Intermediate Hamiltonians for the soft-core Coulomb potential in two dimensions

In the continuum in two dimensions, H = −½∇² + V(r) in atomic units, with V(r) = −1/√(r² + 1). Bound the lowest level E with m = 0 and with |m| = 1, by splitting off a solvable Coulomb Hamiltonian H₀ and projecting the rest on N functions. Errors, in brackets, are relative to the binding energy.

Bounds are rounded outwards (lower ones down, upper ones up), and the Sturmians' κ and Z in the safe direction. Errors come from the printed numbers.

Write H = H₀ + W with W > 0. By Cauchy–Schwarz, W ≥ Σ|i⟩(B⁻¹)ᵢⱼ⟨j| for any N functions, where Bᵢⱼ = ⟨i|1/W|j⟩. Bazley takes H₀'s lowest eigenstates, so the levels are bounded below by those of an N×N matrix, but capped at the first level of H₀ that is left out. Ritz's upper bound uses ⟨i|W|j⟩ in place of B⁻¹. Integrals and eigenvalues are enclosed in interval arithmetic, and errors are measured from the middle of a validated node count's interval. The tables give that matrix's lowest eigenvalue, the cap, and the resulting bounds.

For m = 0, −0.43382702 < E < −0.43382701, and the next level is between −0.1212 and −0.1211. The base potential −1.05/r leaves W = 1.05/r − 1/√(1 + r²). H₀'s levels begin −2.205, −0.245 and −0.0882, and its first two reduced radial functions are √r e^(−21r/10) and (1 − 7r/5)√r e^(−7r/10). In the first, ⟨1/W⟩ ≈ 1.0897684, whose inverse 0.917626 replaces ⟨W⟩ ≈ 3.51816. For N = 2, with normalized functions, B ≈ [[1.089768, −1.035993], [−1.035993, 38.84086]] and B⁻¹ ≈ [[0.941500, 0.0251124], [0.0251124, 0.0264159]].
N | matrix's lowest | cap | lower | Ritz | lower, next level
1 | −1.2874 | −0.245 | −1.288 (197%) | 1.32 (404%) | −0.245 (102%)
2 | −1.2641 | −0.0882 | −1.265 (192%) | −0.303 (30%) | −0.218 (80%)
3 | −1.2584 | −0.045 | −1.259 (190%) | −0.307 (29%) | −0.216 (78%)
4 | −1.2562 | −49/1800 | −1.257 (190%) | −0.309 (29%) | −0.215 (77%)
6 | −1.2546 | −441/33800 | −1.255 (189%) | −0.310 (29%) | −0.215 (77%)

Bound Coulomb states are not complete, but the Sturmians Sₙ, which are √r e^(−κr) times Laguerre polynomials orthonormal in the weight 1/r, are. With a base −Z/r, they make H₀ + ½κ² diagonal, with entries κ(n + 0.5) − Z for n = 0, 1, …. Projecting W on Sₙ/r then proves E ≥ −½κ² if that diagonal plus B⁻¹ is positive, and no omitted entry is negative. Any Z ≥ 1 keeps W positive, and Z is taken about as large as the omitted entries allow. The Ritz column uses its own κ, at which −½κ² is its result. For N = 1, κ = 0.9341 and Z = 1.39 give the entries −0.92295 and 0.01115, and B⁻¹ ≈ 0.923000 lifts the first to 0.000050. For N = 2, κ = 0.931567 and Z = 2.3 give the entries −1.8342165, −0.9026495 and 0.0289175. Then B ≈ [[0.53304784, −0.075580437], [−0.075580437, 0.63746126]], and the sum [[0.07386487, 0.2262312], [0.2262312, 0.6928963]] has determinant 1.4×10⁻⁷.
N | κ | Z | lower | Sturmian Ritz | time
1 | 0.9341 | 1.39 | −0.4363 (0.57%) | −0.341 (21%) | 0.1 s
2 | 0.931567 | 2.3 | −0.433909 (0.019%) | −0.43320 (0.14%) | 0.3 s
3 | 0.931513 | 3.2 | −0.433859 (0.0074%) | −0.433778 (0.011%) | 0.5 s
4 | 0.931493 | 4.1 | −0.433840 (0.0030%) | −0.433779 (0.011%) | 0.7 s
6 | 0.931481 | 6 | −0.4338285 (0.00034%) | −0.433816 (0.0025%) | 1.2 s
From below, one Sturmian beats the best result with six bound states.

For |m| = 1, −0.174082998 < E < −0.174082997, and the next level is between −0.06947 and −0.06946. With the base −1.05/r, H₀'s levels begin −0.245, −0.0882 and −0.045, and its first two reduced radial functions are r^(3/2) e^(−7r/10) and (1 − 7r/25)r^(3/2) e^(−21r/50). In the first, ⟨1/W⟩ ≈ 30.3661, whose inverse 0.0329315 replaces ⟨W⟩ ≈ 0.101016. For N = 2, with normalized functions, B ≈ [[30.36607, −21.00496], [−21.00496, 151.0955]] and B⁻¹ ≈ [[0.0364352, 0.00506514], [0.00506514, 0.00732247]].
N | matrix's lowest | cap | lower | Ritz | lower, next level
1 | −0.2121 | −0.0882 | −0.213 (22%) | −0.143 (18%) | −0.0882 (27%)
2 | −0.2088 | −0.045 | −0.209 (20%) | −0.158 (9.2%) | −0.0807 (16%)
3 | −0.2077 | −49/1800 | −0.208 (19%) | −0.160 (8.1%) | −0.0800 (15%)
4 | −0.2072 | −441/24200 | −0.208 (19%) | −0.161 (7.5%) | −0.0798 (15%)
6 | −0.2068 | −0.0098 | −0.207 (19%) | −0.162 (6.9%) | −0.0796 (15%)

The deeper base −4.4/r, tuned for N = 6, has the levels −968/225, −1.5488 and −968/1225. In its lowest state, ⟨1/W⟩ ≈ 0.18007487, whose inverse 5.55325 replaces ⟨W⟩ ≈ 7.77864. For N = 2, with normalized functions, B ≈ [[0.1800749, −0.07342363], [−0.07342363, 0.5844926]] and B⁻¹ ≈ [[5.85304, 0.735255], [0.735255, 1.80325]].
N | matrix's lowest | cap | lower | Ritz | lower, next level
1 | 1.251 | −1.5488 | −1.55 (790%) | 3.48 (2100%) | −1.55 (2130%)
2 | −0.0775 | −968/1225 | −0.791 (354%) | −0.015 (91%) | −0.791 (1040%)
3 | −0.17056 | −968/2025 | −0.479 (175%) | −0.1664 (4.4%) | −0.479 (590%)
4 | −0.174542 | −0.32 | −0.320 (84%) | −0.17357 (0.29%) | −0.320 (361%)
6 | −0.174568 | −968/5625 | −0.17457 (0.28%) | −0.17365 (0.25%) | −0.173 (149%)
The cap sets the lower bound on E at N = 1, 2, 3 and 4.

With Sturmians, the entries are κ(n + 1.5) − Z. For N = 1, κ = 0.592 and Z = 1.47 give the entries −0.582 and 0.01, and B⁻¹ ≈ 0.582173 lifts the first to 0.00017. For N = 2, κ = 0.59037 and Z = 2 give the entries −1.114445, −0.524075 and 0.066295. Then B ≈ [[0.8921871, −0.07172832], [−0.07172832, 0.9032862]], and the sum [[0.0135977, 0.0895758], [0.0895758, 0.590107]] has determinant 2.7×10⁻⁷.
N | κ | Z | lower | Sturmian Ritz | time
1 | 0.592 | 1.47 | −0.1753 (0.70%) | −0.1676 (3.7%) | 0.2 s
2 | 0.59037 | 2 | −0.17427 (0.11%) | −0.17310 (0.56%) | 0.4 s
3 | 0.590107 | 2.6 | −0.174114 (0.018%) | −0.17386 (0.13%) | 0.6 s
4 | 0.5900652 | 3.2 | −0.1740885 (0.0032%) | −0.174028 (0.032%) | 0.8 s
6 | 0.59005638 | 4.4 | −0.17408327 (0.00016%) | −0.1740797 (0.0019%) | 1.4 s
From below, two Sturmians beat the best result with six bound states.